Bosons with pair hopping on the rectangular lattice at filling 1

Each site of the infinite rectangular lattice holds any number of bosons, n = b†b. A site has 2 horizontal bonds and 2 vertical bonds.
H = −Σ_horizontal K_ij − 3 Σ_vertical K_ij + Σ u_i, with K_ij = b_i†b_j + 0.2b_i†²b_j² + h.c. and u = 4n(n − 1).
Bound e, the lowest energy per site at mean density ⟨n⟩ = 1.

Bounds and percentage ranges are rounded outwards (lower ends down, upper ends up). Gaps and other percentages come from the printed numbers.

Anderson's bound writes H as a sum of overlapping cluster Hamiltonians h, each at least its lowest level. A chemical potential handles the density: replacing u by v = u + 3.4n shifts e by 3.4. Each h conserves N = Σ n, so small N can be diagonalized (levels at or near the minimum are rounded down, to certified floors). For the tail of large N, h is bounded by a sum of one-site floors, since K_ij ≤ κ_i + κ_j with κ = 0.8n + 0.2n².
A horizontal bond has h = −K₁₂ + (1/8)(v₁ + v₂). On |1, 1⟩, |2, 0⟩ (symmetrized) it is [0.85, −2; −2, 1.45]. For N = 0…4 the lowest levels are 0, −0.575, −0.8724, −0.868, −0.564. For whole n the floor is 0.3n² − 0.875n ≥ 0.6n − 1.75 on each end, so h ≥ 0.6N − 3.5, which is at least −0.5 from N = 5 on.
A vertical bond has 3 times the h of a horizontal bond.
So e ≥ −3.4 − 0.8724 − 2.6172 ≥ −6.890.

For the star of bonds around a site, let h be 0.56u + 1.86n at the centre, plus the mean of 0.09u + 0.71n − K over its 2 horizontal neighbours, plus the mean of 0.35u + 1.78n − 3K over its 2 vertical neighbours. For N = 0…8 the lowest levels are 0, −0.957, −1.512, −1.817, −1.957, −1.9661, −1.855, −1.628, −1.289, and none is below −0.839 from there to N = 13. For whole n the floor is 1.44n² − 3.58n ≥ 0.6n − 2.74 on the centre, 0.08n² − 0.225n ≥ 0.6n − 2.125 on each of 2 tips and 0.4n² − 1.01n ≥ 0.6n − 1.62 on each of 2 tips, so h ≥ 0.6N − 10.23, which is at least −1.83 from N = 14 on. The stars add up to H with u replaced by u + 4.35n, so e ≥ −4.35 − 1.9661 ≥ −6.317.

Trial states bound e from above. The best Gutzwiller product of one-site states that was found has probabilities P(0), P(1), … ≈ 0.304, 0.451, 0.195, 0.043, 0.006, 0.001, <0.001, … with |⟨b⟩| = 0.99. From its unrounded amplitudes, on-site energy 2.9613 and hopping −8.906 give e ≤ −5.944. Products of clusters of 2 sites, holding 1/2 of the vertical bonds, give −5.975. Those of 4 sites, holding 3/4 of the vertical bonds, give −5.997.

In the table, a cluster's bonds first have equal weights within a class, each with its share of its ends. Then each u, n and bond gets its own weight. The chemical potential is optimized for every entry. Sectors up to the listed N are certified one by one, on symmetric states, which hold the lowest level by Perron–Frobenius. Gaps from the reweighted bounds to −5.997 are relative to T = 8.84, the size of the hopping energy in the cluster product.
clusters | sites | N ≤ | states in the largest sector | e ≥ (equal) | e ≥ (reweighted) | gap | seconds
bonds | 2, 2 | 24 | 13 | −6.890 | −6.890 | 10% | 0.2
4-rings | 4 | 10 | 76 | −6.445 | −6.445 | 5.1% | 0.06
stars | 5 | 13 | 756 | −6.322 | −6.316 | 3.6% | 0.5
two 4-rings on one bond | 6, 6 | 15 | 3936 | −6.306 | −6.271 | 3.1% | 2

Once averaged over the lattice's symmetries, a state has the same ⟨n⟩, ⟨u⟩ and ⟨K⟩ throughout each class, and reweighting exploits that. The optimum of the equally weighted two 4-rings on one bond has these uncertified averages (leaving out a cluster whose bonds' best weights are nearly 0, where any missing share lies):
part | averages | its best share of the class's u or K
α: 4 sites of degree 2 | ⟨n⟩ = 1.00, ⟨u⟩ = 2.43 | 0.35
β: 2 sites of degree 3 | ⟨n⟩ = 1.00, ⟨u⟩ = 2.53 | 0.64
2 horizontal bonds α–α | ⟨K⟩ = 2.14 | 0.11
4 vertical bonds α–β | ⟨K⟩ = 2.21 | 1.00
1 horizontal bond β–β | ⟨K⟩ = 2.13 | 0.88
After reweighting, ⟨u⟩ = 2.52 on sites, ⟨K⟩ = 2.17 on horizontal bonds and ⟨K⟩ = 2.21 on vertical bonds. Leaving the weights of n, of u or of the bonds unoptimized gives −6.291, −6.305 or −6.303. With all weights free, also making equivalent sites agree on every P(n) up to n = 4 adds nothing visible. Thus −6.271 ≤ e ≤ −5.997, and the Gutzwiller bound is too high by 0.59% to 3.7% of T.

With the hopping scaled by s, using reweighted two 4-rings on one bond:
s | e ≥ | Gutzwiller e ≤ | its largest |⟨b⟩|
1/4 | −0.485 | −0.187 | 0.71
1/2 | −2.092 | −1.752 | 0.93
3/4 | −4.113 | −3.767 | 0.97
5/4 | −8.495 | −8.204 | 0.99
As e is concave in s, the true hopping energy at s = 1 is at least (−8.495 + 5.997)/0.25 = −9.992 and at most (−5.997 + 2.092)/0.5 = −7.81.